Casimir inequalities for a spin-(½, 1) Heisenberg strip with two sites and one pentagon per cell

Each cell n ∈ ℤ has spins aₙ and bₙ of lengths ½ and 1 (ħ = 1), and

H = Σₙ [aₙ·bₙ + aₙ·aₙ₊₁ + bₙ·bₙ₊₂].

Bound the ground-state energy per cell, e, in exact rationals by adding angular momenta.

Bounds and percentage ranges are rounded outwards (lower ends down, upper ends up), but a fraction's decimal after ≈ is rounded to the nearest. The gap and percentages come from the printed bounds.

Averaged over n, let x = ⟨aₙ·bₙ⟩, y = ⟨aₙ·aₙ₊₁⟩ and z = ⟨bₙ·bₙ₊₂⟩, so that e = x + y + z. A block here is two groups of spins, with one coupling inside each and one between them. The pairs in a group of total length A add up to [A(A + 1) − Σs(s + 1)]/2, and groups of lengths A ≥ B have a scalar product in [−B(A + 1), AB]. A block's lowest level, averaged over its images under the lattice's symmetries, is a linear inequality on the means, and a linear program combines these.

Single bonds give x ≥ −1, y ≥ −3/4 and z ≥ −2, so e ≥ −1 − 3/4 − 2 = −15/4 = −3.75.

Blocks of three spins:
- a₁·(b₁ + a₂) ≥ −½×(3/2 + 1), so x + y ≥ −5/4 (the last optimum had −7/4).
- b₃·(b₁ + b₅) ≥ −1×(2 + 1), so z ≥ −3/2 (was −2).
Then e = (x + y) + z ≥ −5/4 − 3/2 = −11/4 = −2.75. An optimal point is x = −1, y = −1/4, z = −3/2.

Blocks of four spins:
- a₂·(a₁ + b₂ + a₃) ≥ −½×(2 + 1), so x + 2y ≥ −3/2.
- b₃·(b₁ + a₃ + b₅) ≥ −1×(5/2 + 1), so x + 2z ≥ −7/2 (was −4).
Then e = (1/2)(x + 2y) + (1/2)(x + 2z) ≥ −3/4 − 7/4 = −5/2 = −2.5. An optimal point is x = −1/2, y = −1/2, z = −3/2. Such blocks of five or six gain nothing in x, y and z alone.

Bring in the uncoupled p = ⟨aₙ·bₙ₊₁ + bₙ·aₙ₊₁⟩/2 and q = ⟨aₙ·aₙ₊₂⟩, which must cancel in the end:
- With b₁ + a₂ of length ½ or 3/2, 3 a₁·(b₁ + a₂) + b₁·a₂ is at least −9/4 − 1 = −13/4 or −15/4 + 1/2 = −13/4, so 3x + 3y + p ≥ −13/4.
- With a₁ + b₂ + a₃ of length 0, 1 or 2, 4 a₂·(a₁ + b₂ + a₃) + a₁·b₂ + a₁·a₃ + b₂·a₃ is at least 0 − 7/4 = −7/4, −4 − 3/4 = −19/4 or −6 + 5/4 = −19/4, so 4x + 8y + 2p + q ≥ −19/4.
- With b₁ + b₃ of length 0, 1 or 2, −2 a₂·(b₁ + b₃) + b₁·b₃ is at least 0 − 2 = −2, −1 − 1 = −2 or −2 + 1 = −1, so z − 4p ≥ −2.
- a₁·a₃ ≤ ½×½, so q ≤ 1/4.
Then e = (1/47)(3x + 3y + p) + (11/94)(4x + 8y + 2p + q) + (22/47)(x + 2z) + (3/47)(z − 4p) − (11/94)q ≥ −13/188 − 209/376 − 77/47 − 6/47 − 11/376 = −455/188 ≈ −2.4202. An optimal point is x = −89/94, y = −37/188, z = −60/47, p = 17/94, q = 1/4.

Bring in the uncoupled r = ⟨aₙ·bₙ₊₂ + bₙ·aₙ₊₂⟩/2 and t = ⟨bₙ·bₙ₊₄⟩, which must cancel in the end:
- With b₁ + a₂ + a₃ of length 0, 1 or 2, 4 a₁·(b₁ + a₂ + a₃) + b₁·a₂ + b₁·a₃ + a₂·a₃ is at least 0 − 7/4 = −7/4, −4 − 3/4 = −19/4 or −6 + 5/4 = −19/4, so 4x + 5y + p + 4q + r ≥ −19/4.
- With b₁ + a₃ + b₅ of length ½, 3/2 or 5/2, 5 b₃·(b₁ + a₃ + b₅) + 2 (b₁·a₃ + b₁·b₅ + a₃·b₅) is at least −5 − 4 = −9, −25/2 − 1 = −27/2 or −35/2 + 4 = −27/2, so 5x + 10z + 4r + 2t ≥ −27/2.
- With a₁ + b₁ of length ½ or 3/2, −3 a₃·(a₁ + b₁) + a₁·b₁ is at least −3/4 − 1 = −7/4 or −9/4 + 1/2 = −7/4, so x − 3q − 3r ≥ −7/4.
- With a₂ + a₃ of length 0 or 1, −b₁·(a₂ + a₃) + a₂·a₃ is at least 0 − 3/4 = −3/4 or −1 + 1/4 = −3/4, so y − p − r ≥ −3/4.
- b₁·b₅ ≤ 1×1, so t ≤ 1.
Then e = (7/82)(4x + 8y + 2p + q) + (1/41)(4x + 5y + p + 4q + r) + (19/328)(x + 2z) + (29/328)(5x + 10z + 4r + 2t) + (5/82)(x − 3q − 3r) + (8/41)(y − p − r) − (29/164)t ≥ −133/328 − 19/164 − 133/656 − 783/656 − 35/328 − 6/41 − 29/164 = −385/164 ≈ −2.3476. An optimal point is x = −79/82, y = −19/164, z = −52/41, p = 11/82, q = −39/164, r = 1/2, t = 1.

All two-group blocks of up to six among nine consecutive spins (ordered a₁, b₁, a₂, …), with 13 unknowns, give e ≥ −2.3350 from 10 inequalities, a separate certificate that is not printed. The uncoupled p, q, r and t were picked with hindsight, by trying subsets of the means in this program's certificate.

From above, take products of blocks in which two groups at full length are coupled to their least total spin. The projection theorem gives the moments, and a bond between blocks has their product. Periods of 1, 2, 3 and 4 cells were searched.
- Single spins, repeated every four cells: point a₁, b₂, b₃, a₄ up and b₁, a₂, a₃, b₄ down. Then x = −1/2, y = (−2×1/4 + 2×1/4)/4 = 0 and z = −1, so e ≤ −3/2 = −1.5.
- Pairs: nothing lower was found.
- Up to five spins, repeated every four cells: couple a₁ + b₃ (spin 3/2) with b₁ + a₃ (spin 3/2) to a singlet, so that, for example, ⟨a₁·a₃⟩ = −5/12, ⟨b₁·b₃⟩ = −5/3 and ⟨a₁·b₁⟩ = −5/6; likewise a₂ + b₄ with b₂ + a₄. Then x = −5/6, y = 0 and z = (−2×5/3 + 2×0)/4 = −5/6, so e ≤ −5/3 ≈ −1.6667.

Numerically, weighted clusters of 10 spins certify e ≥ −2.256 (0.4 s for the best cluster tried), and a matrix-product state of bond dimension 32 certifies e ≤ −2.069 (1 s). The gap between the rational bounds −2.3350 (from all two-group blocks) and −5/3 is 0.668, about 32% of |e| ≈ 2.069. By the numerical bounds, the rational lower bound's own error is 11 to 40% of that gap.

The matrix-product state has x = −0.681, y = −0.166, z = −1.222, p = 0.046, q = −0.125, r = 0.355 and t = 0.726 (uncertified). Its excess over −385/164, which includes its own error, is the sum of each inequality's slack times its multiplier:

inequality | slack | multiplier | product
4x + 8y + 2p + q ≥ −19/4 | 0.665 | 7/82 | 0.057
4x + 5y + p + 4q + r ≥ −19/4 | 1.097 | 1/41 | 0.027
x + 2z ≥ −7/2 | 0.375 | 19/328 | 0.022
5x + 10z + 4r + 2t ≥ −27/2 | 0.747 | 29/328 | 0.066
x − 3q − 3r ≥ −7/4 | 0.379 | 5/82 | 0.023
y − p − r ≥ −3/4 | 0.183 | 8/41 | 0.036
t ≤ 1 | 0.274 | 29/164 | 0.048

These products, from the rounded means, add up to 0.279.

With coupling J on the z bonds, e = x + y + Jz. Leaving out the uncoupled pairs, the inequalities above give:

J | optimal x, y, z | e ≥
0 to 1 | −1, −1/4, −5/4 | −5/4 − (5/4)J
1 to 4 | −1/2, −1/2, −3/2 | −1 − (3/2)J